Low levels of a potential that changes its power in two dimensions, bounded by tangent power laws

In the continuum in two dimensions, H = −∇² + V(r) (ħ = 1, mass ½), with V(r) = 30r²/√(1 + r²). A level (n,ℓ) has n radial nodes and angular momentum ℓ. Bound (0,0), (0,1), (1,0), (1,1), (0,3), (2,0), (1,2), (0,4) and (2,1), with errors relative to each level's kinetic energy.

Bounds are rounded outwards (lower ones down, upper ones up). Errors and gaps come from the printed numbers.

Here V′ = 30r(2 + r²)/(1 + r²)^(3/2) is positive, and V″ = −30(r² − 2)/(1 + r²)^(5/2). If V is a convex function of h(r), each tangent c + a h lies below V and bounds every level from below, by min–max. Concavity gives upper bounds. Any contact radius t is valid. The tables round the best t, and give the tangent's a and c, the level in the potential a h, and the bound that results. Errors are measured from the middle of the node count's intervals, in the last table.

For h = −1/r, rV″ + 2V′ = 30r(6 + 5r² + 2r⁴)/(1 + r²)^(5/2) is positive, so V is convex in h. Then a = 30t³(2 + t²)/(1 + t²)^(3/2) and c = 30t²(3 + 2t²)/(1 + t²)^(3/2). The Coulomb levels give E ≥ c − 0.25a²/N², with N = n + ℓ + 0.5. This is best where t³V′ = 30t⁴(2 + t²)/(1 + t²)^(3/2) equals 2N².
level | N | t | a | c | level of a h | lower | error
(0,0) | 0.5 | 0.31 | 1.6325 | 8.020 | −2.665 | 5.35 | 101%
(0,1) | 1.5 | 0.56 | 8.096 | 22.666 | −7.283 | 15.38 | 47%
(1,0) | 1.5 | 0.56 | 8.096 | 22.67 | −7.28 | 15.3 | 104%
(1,1) | 2.5 | 0.75 | 16.605 | 35.64 | −11.03 | 24.6 | 73%
(0,3) | 3.5 | 0.92 | 26.50 | 47.49 | −14.33 | 33.1 | 21%
(2,0) | 2.5 | 0.75 | 16.605 | 35.64 | −11.03 | 24.6 | 104%
(1,2) | 3.5 | 0.92 | 26.50 | 47.49 | −14.33 | 33.1 | 56%
(0,4) | 4.5 | 1.08 | 37.53 | 58.52 | −17.39 | 41.1 | 16%
(2,1) | 3.5 | 0.92 | 26.50 | 47.49 | −14.33 | 33.1 | 82%

For h = r², rV″ − V′ = −30r³(4 + r²)/(1 + r²)^(5/2) is negative, so V is concave in h. Then a = 15(2 + t²)/(1 + t²)^(3/2) and c = 15t⁴/(1 + t²)^(3/2). The oscillator gives E ≤ c + M√a, with M = 4n + 2ℓ + 2. This is best where t³V′ = 30t⁴(2 + t²)/(1 + t²)^(3/2) equals 0.5M².
level | M | t | a | c | level of a h | upper | error
(0,0) | 2 | 0.45 | 25.054 | 0.466 | 10.011 | 10.48 | 7.8%
(0,1) | 4 | 0.66 | 21.240 | 1.655 | 18.435 | 20.09 | 6.8%
(1,0) | 6 | 0.84 | 18.22 | 3.35 | 25.61 | 29.0 | 11%
(1,1) | 8 | 1 | 15.91 | 5.30 | 31.91 | 37.3 | 13%
(0,3) | 8 | 1 | 15.910 | 5.303 | 31.910 | 37.22 | 5.4%
(2,0) | 10 | 1.16 | 13.97 | 7.56 | 37.38 | 45.0 | 15%
(1,2) | 10 | 1.16 | 13.97 | 7.56 | 37.38 | 45.0 | 12%
(0,4) | 10 | 1.16 | 13.970 | 7.560 | 37.376 | 44.94 | 4.8%
(2,1) | 12 | 1.3 | 12.546 | 9.71 | 42.50 | 52.3 | 16%

For h = √r, rV″ + V′/2 = 15r(6 + r² + r⁴)/(1 + r²)^(5/2) is positive, so V is convex in h. Then a = 60t^(3/2) (2 + t²)/(1 + t²)^(3/2) and c = −30t²(3 + t²)/(1 + t²)^(3/2). By scaling, E ≥ c + ε a^(4/5), where ε is a node-count bound for −∇² + √r.
level | ε | t | a | c | level of a h | lower | error
(0,0) | 1.5157 | 0.4 | 26.243 | −12.141 | 20.693 | 8.55 | 33%
(0,1) | 2.0862 | 0.62 | 42.877 | −23.960 | 42.183 | 18.22 | 15%
(1,0) | 2.3827 | 0.75 | 51.13 | −30.78 | 55.46 | 24.6 | 26%
(1,1) | 2.7077 | 0.91 | 59.595 | −38.48 | 71.25 | 32.7 | 18%
(0,3) | 2.8118 | 0.97 | 62.343 | −41.139 | 76.703 | 35.56 | 5.4%
(2,0) | 2.928 | 1.03 | 64.89 | −43.69 | 82.47 | 38.7 | 22%
(1,2) | 2.9914 | 1.07 | 66.48 | −45.32 | 85.91 | 40.5 | 13%
(0,4) | 3.0874 | 1.12 | 68.376 | −47.299 | 90.681 | 43.38 | 3.8%
(2,1) | 3.1707 | 1.17 | 70.16 | −49.21 | 95.07 | 45.8 | 17%

A validated node count gives the true levels. They are shown with the gap between the best bounds above, the uncertified kinetic energy and mean radius, and the local power 1 + rV″/V′ there:
level | E between | envelope gap | ⟨T⟩ | ⟨r⟩ | power
(0,0) | 10.115 and 10.116 | 41% | 4.70 | 0.407 | 1.73
(0,1) | 19.490 and 19.491 | 21% | 8.76 | 0.633 | 1.48
(1,0) | 27.63 and 27.64 | 37% | 11.9 | 0.784 | 1.33
(1,1) | 35.41 and 35.42 | 31% | 14.8 | 0.954 | 1.20
(0,3) | 36.385 and 36.386 | 11% | 15.4 | 0.985 | 1.18
(2,0) | 42.41 and 42.42 | 37% | 17.2 | 1.09 | 1.12
(1,2) | 42.84 and 42.85 | 26% | 17.5 | 1.11 | 1.11
(0,4) | 44.067 and 44.068 | 8.6% | 18.2 | 1.14 | 1.09
(2,1) | 49.20 and 49.21 | 33% | 19.6 | 1.24 | 1.05

Of the eight steps between these levels in order of energy, the envelopes prove (0,0) < (0,1), (0,1) < (1,0), (1,0) < (1,1), (0,3) < (2,0) and (0,4) < (2,1).